The four lowest ⁴Pᵉ levels of Fe²³⁺, by Lehmann's method

Fe²³⁺ has three electrons around a clamped point nucleus of charge Z = 26. In the continuum, H = Σᵢ(pᵢ²/2 − 26/rᵢ) + Σᵢ<ⱼ 1/rᵢⱼ hartree. The sector ⁴Pᵉ has spin 3/2, L = 1 and even parity, with multiplets at E₁ ≤ E₂ ≤ …. Enclose E₁, E₂, E₃ and E₄.

Bounds and ranges are rounded outwards (lower ends down, upper ends up), with c and η rounded up. Gaps and the last table's ranges come from the printed numbers.

For a large nuclear charge Z, first-order perturbation theory gives:
order as Z → ∞ | configuration | energy | at Z = 26
1 | 1s2p² | −(3/4)Z² + 0.6155Z | −491.00
2 | 1s2p3p | −(49/72)Z² + 0.4264Z | −448.97
3 | 1s2p4p | −(21/32)Z² + 0.3413Z | −434.75
4 | 1s2p5p | −(129/200)Z² + 0.3009Z | −428.20
5 | 1s2p6p | −(23/36)Z² + 0.2785Z | −424.65

Lehmann's method needs a proved count of the ⁴Pᵉ levels below some ρ. Bazley's inequality 1/r₁₂ ≥ P(P r₁₂ P)⁻¹P gives solvable Hamiltonians below H, where P projects on pairs from a set of hydrogenic and compact Slater-type orbitals. All omitted orbitals of each l are lowered to the first of them (marked ≥) and feel no repulsion, so the lowest state that uses one is infinitely degenerate, and caps every bound.
orbitals | states | cap (core + omitted orbitals) | E₁ ≥ | E₂ ≥ | E₃ ≥ | E₄ ≥ | E₅ ≥
no repulsion | – | – | −507 | −460.056 | −443.625 | −436.02 | −431.889
1s, 2p–6p | 15 | ³P° + ≥7p at −424.281 | −492.999 | −450.445 | −435.946 | −429.269 | −425.681
1s, 2p–7p + 5 compact | 176 | ³P° + ≥8p at −422.056 | −491.509 | −449.410 | −435.074 | −428.483 | −424.931
1s, 2p–8p + 25 compact | 3104 | ³P° + ≥9p at −420.890 | −491.342 | −449.223 | −434.945 | −428.356 | −424.791
1s, 2p–12p + 25 compact | 4456 | ³P° + ≥13p at −418.717 | −491.342 | −449.223 | −434.945 | −428.354 | −424.786

From above, 600 Gaussians exp(−Σ aᵢⱼ rᵢ·rⱼ) times one component of u × v, with u and v linear in the rᵢ, projected on ⁴Pᵉ, give E₁ ≤ −491.310847, E₂ ≤ −449.20320, E₃ ≤ −434.92173 and E₄ ≤ −428.3362. E₁ and E₂ are at least 42 apart; E₂ and E₃ are at least 14 apart; E₃ and E₄ are at least 6.5 apart; E₄ and E₅ are at least 3.5 apart. So exactly four levels lie below ρ = −424.786.

If (H − x)(H − ρ)/(H + c) is negative on a j-dimensional trial space, with H + c > 0, at least j levels lie between x and ρ. For normalized Ritz vectors ψᵢ with values Uᵢ, the inverse is needed only on Rᵢ = (H − Uᵢ)ψᵢ, and only from above (Goerisch). Split H into kinetic and potential energy, T + V. In this sector H ≥ −491.342, so a dilation gives 0.73T + V ≥ −491.342/0.73. Hence H + c ≥ 0.27(T + 40) for c = 684 ≥ 0.27 × 40 + 491.342/0.73. Heat kernels then give a matrix η ≥ ⟨Rᵢ,(T + 40)⁻¹Rⱼ⟩. As (ρ + c)/0.27 ≤ 961, level i loses about 961ηᵢᵢ/(ρ − Uᵢ) while that is well below the spacings. Otherwise a higher vector's loss can drag down the levels beneath it. The proved bounds solve the whole 4×4 problem, in ball arithmetic.
25 Gaussians (1.4 s):
  U₁ = −490.456, ‖R₁‖² = 57300, η₁₁ = 0.754, proved E₁ ≥ −589.6
  U₂ = −447.772, ‖R₂‖² = 60100, η₂₂ = 1.19, proved E₂ ≥ −514.1
  U₃ = −433.668, ‖R₃‖² = 59700, η₃₃ = 1.10, proved E₃ ≥ −500.9
  U₄ = −427.108, ‖R₄‖² = 59600, η₄₄ = 1.07, proved E₄ ≥ −488.3
80 Gaussians (5.0 s):
  U₁ = −491.296, ‖R₁‖² = 12200, η₁₁ = 0.0146, proved E₁ ≥ −491.507
  U₂ = −449.177, ‖R₂‖² = 12800, η₂₂ = 0.0263, proved E₂ ≥ −450.23
  U₃ = −434.892, ‖R₃‖² = 15500, η₃₃ = 0.0254, proved E₃ ≥ −437.65
  U₄ = −428.307, ‖R₄‖² = 15600, η₄₄ = 0.0234, proved E₄ ≥ −434.10
250 Gaussians (30 s):
  U₁ = −491.31063, ‖R₁‖² = 2350, loss ≈ 961 × 2.55×10⁻⁴/66.5 = 0.0037, proved E₁ ≥ −491.31431
  U₂ = −449.2028, ‖R₂‖² = 2740, loss ≈ 961 × 4.07×10⁻⁴/24.4 = 0.016, proved E₂ ≥ −449.2189
  U₃ = −434.9213, ‖R₃‖² = 2730, loss ≈ 961 × 5.25×10⁻⁴/10.1 = 0.050, proved E₃ ≥ −434.9711
  U₄ = −428.335, ‖R₄‖² = 2760, loss ≈ 961 × 6.07×10⁻⁴/3.55 = 0.16, proved E₄ ≥ −428.500
600 Gaussians (190 s):
  U₁ = −491.310847, ‖R₁‖² = 661, loss ≈ 961 × 1.74×10⁻⁵/66.5 = 2.5×10⁻⁴, proved E₁ ≥ −491.311099
  U₂ = −449.20320, ‖R₂‖² = 711, loss ≈ 961 × 2.75×10⁻⁵/24.4 = 0.0011, proved E₂ ≥ −449.20429
  U₃ = −434.92173, ‖R₃‖² = 710, loss ≈ 961 × 4.34×10⁻⁵/10.1 = 0.0041, proved E₃ ≥ −434.92585
  U₄ = −428.3362, ‖R₄‖² = 719, loss ≈ 961 × 5.61×10⁻⁵/3.55 = 0.015, proved E₄ ≥ −428.3514

Lower bounds with 600 Gaussians, and gaps relative to binding energies of about 74.6, 32.5, 18.2 and 11.6:
method | E₁ | E₂ | E₃ | E₄
comparison Hamiltonian | −491.342 (0.042%) | −449.223 (0.061%) | −434.945 (0.13%) | −428.354 (0.15%)
Lehmann without the weight 1/(H + c) | −631 (187%) | −504.9 (171%) | −501.3 (365%) | −478.4 (432%)
one vector, ρ = the next comparison level | −491.311205 (0.00048%) | −449.20499 (0.0055%) | −434.92801 (0.035%) | −428.3514 (0.13%)
one vector, ρ = the bound just proved for the level above | −491.311205 (0.00048%) | −449.20499 (0.0055%) | −434.92801 (0.035%) | −428.3514 (0.13%)
all four vectors together | −491.311099 (0.00034%) | −449.20429 (0.0034%) | −434.92585 (0.023%) | −428.3514 (0.13%)
For E₁, moving ρ from −449.223 to −424.786 by including the higher vectors narrows the gap by a factor of 1.4.

A core with L = 0 and even parity can't couple with a free electron to Pᵉ. The ⁴Pᵉ continuum starts at the lowest ³P° level of Fe²⁴⁺, which a separate calculation puts in [−416.70507, −416.70471]. The best enclosures follow, with each binding energy also written as 288/ν². The last two columns are the trial states', and uncertified.
i | Eᵢ | Eᵢ − E₁ | binding | ν | ⟨Σrᵢ⟩ | repulsion
1 | [−491.311099, −491.310847] | 0 | [74.60577, 74.60639] | [1.9647542, 1.9647624] | 0.460 | 15.37
2 | [−449.20429, −449.20320] | [42.1065, 42.1079] | [32.4981, 32.4996] | [2.976851, 2.976921] | 0.769 | 10.62
3 | [−434.92585, −434.92173] | [56.3849, 56.3894] | [18.2166, 18.2212] | [3.97564, 3.97615] | 1.20 | 8.532
4 | [−428.3514, −428.3362] | [62.959, 62.975] | [11.631, 11.647] | [4.9726, 4.9761] | 1.76 | 7.544